Spectral gap of a quantum graph with 14 vertices and 15 wires

The wires are BD, CF, DE, DL, FG, FK, GJ, GM, HI, HK of length 1; AB, BC, CE, EH, KN of length 2. The Hamiltonian is −d²/dx², with ψ continuous and outgoing slopes that add up to zero at each vertex, so λ₁ = 0. Bound the gap λ₂. Does an extra wire raise it or lower it?

Bounds are rounded outwards (lower ones down, upper ones up). Percentages and ratios come from the printed bounds.

Cutting AB, DL, FG, GJ, GM, HI or KN disconnects the graph, so rearrangement compares it only with an interval of the same length 20 (Nicaise): λ₂ ≥ π²/400 ≥ 0.0246.

From above, take ψ linear on each wire, with A = 10, B = 7, C = 1, D = 6, E = 3, F = −4, G = −7, H = −3, I = −3, J = −8, K = −5, L = 6, M = −8, N = −7.

wire | ℓ | ∫ψ′² | ∫ψ | ∫ψ²
AB | 2 | 9/2 | 17 | 146
BC | 2 | 18 | 8 | 38
BD | 1 | 1 | 13/2 | 127/3
CE | 2 | 2 | 4 | 26/3
CF | 1 | 25 | −3/2 | 13/3
DE | 1 | 9 | 9/2 | 21
DL | 1 | 0 | 6 | 36
EH | 2 | 18 | 0 | 6
FG | 1 | 9 | −11/2 | 31
FK | 1 | 1 | −9/2 | 61/3
GJ | 1 | 1 | −15/2 | 169/3
GM | 1 | 1 | −15/2 | 169/3
HI | 1 | 0 | −3 | 9
HK | 1 | 4 | −4 | 49/3
KN | 2 | 2 | −12 | 218/3
all | 20 | 191/2 | 1/2 | 1693/3

With its mean removed, λ₂ ≤ (191/2)/(1693/3 − (1/2)²/20) = 22920/135437 ≤ 0.1693.

On all such functions, ∫ψ′² − 0.15∫ψ² has the diagonal (0.4, 1.75, 1.75, 2.85, 1.75, 2.85, 2.85, 2.3, 0.95, 0.95, 2.3, 0.95, 0.95, 0.4) and the off-diagonals −1.025 for ℓ = 1 and −0.55 for ℓ = 2. Of its pivots 0.400, 0.994, 1.45, 1.57, 0.560, 1.13, 1.92, 1.12, 0.013, −6.79, 21.5, 1.18, 0.159, 0.134, one is negative, so these functions' gap exceeds 0.15. The rest of a general ψ vanishes at the vertices, adds its energy without a cross term, and costs at least π²/4. By Cauchy–Schwarz, 1/λ₂ ≤ 1/0.15 + 4/π², so λ₂ ≥ 0.1414. Dividing the wires into equal elements, the same two arguments give:

length | nodes | lower | upper | width/upper | time
1 | 19 | 0.1619 | 0.1647 | 1.7% | 1 ms
1/2 | 39 | 0.16231 | 0.16299 | 0.42% | 2 ms
1/4 | 79 | 0.16240 | 0.16257 | 0.10% | 5 ms
1/8 | 159 | 0.162422 | 0.162465 | 0.026% | 20 ms

On a wire of length ℓ, a solution of energy k² is fixed by its end values, which allows an exact count. The number of levels below k² is Σ⌊kℓ/π⌋ plus the number of negative Gaussian pivots of the vertex matrix with diagonal Σ cot kℓ and off-diagonals −1/sin kℓ.

Here every kℓ is below π, so only the pivots count.

k | pivots, A to N | count
0.40302 | 0.960, 2.26, 3.42, 3.45, 0.764, −1.09, 13.0, 10.4, 1.72, 1.44, 7.90, 2.45, 0.262, 0.00014 | 1
0.40303 | 0.960, 2.26, 3.42, 3.45, 0.764, −1.09, 13.0, 10.4, 1.72, 1.44, 7.90, 2.45, 0.262, −9.2×10⁻⁵ | 2

The count alone gives 0.1624251 ≤ λ₂ ≤ 0.1624332, and its lower bound is 6.6 times the first one.

An extra wire adds both a connection and some length. The same count is repeated for four of the 91 pairs of vertices, starting where the trial ψ differs most.

added | ℓ | trial ψ at its vertices | new λ₂ ≥ | new λ₂ ≤ | change of midpoint
AJ | 1 | 10, −8 | 0.22336 | 0.22337 | +38%
AJ | 3 | 10, −8 | 0.17850 | 0.17851 | +9.9%
AJ | 8 | 10, −8 | 0.090407 | 0.090409 | −44%
BH | 1 | 7, −3 | 0.20528 | 0.20529 | +26%
BH | 3 | 7, −3 | 0.18415 | 0.18416 | +13%
BH | 8 | 7, −3 | 0.13645 | 0.13646 | −16%
HM | 1 | −3, −8 | 0.16058 | 0.16059 | −1.1%
HM | 3 | −3, −8 | 0.14560 | 0.14561 | −10%
HM | 8 | −3, −8 | 0.096318 | 0.096319 | −41%
BD | 1 | 7, 6 | 0.15299 | 0.15300 | −5.8%
BD | 3 | 7, 6 | 0.13422 | 0.13423 | −17%
BD | 8 | 7, 6 | 0.092134 | 0.092135 | −43%

Among these, the largest rise is 38%, for AJ of length 1, and the largest fall is 44%, for AJ of length 8.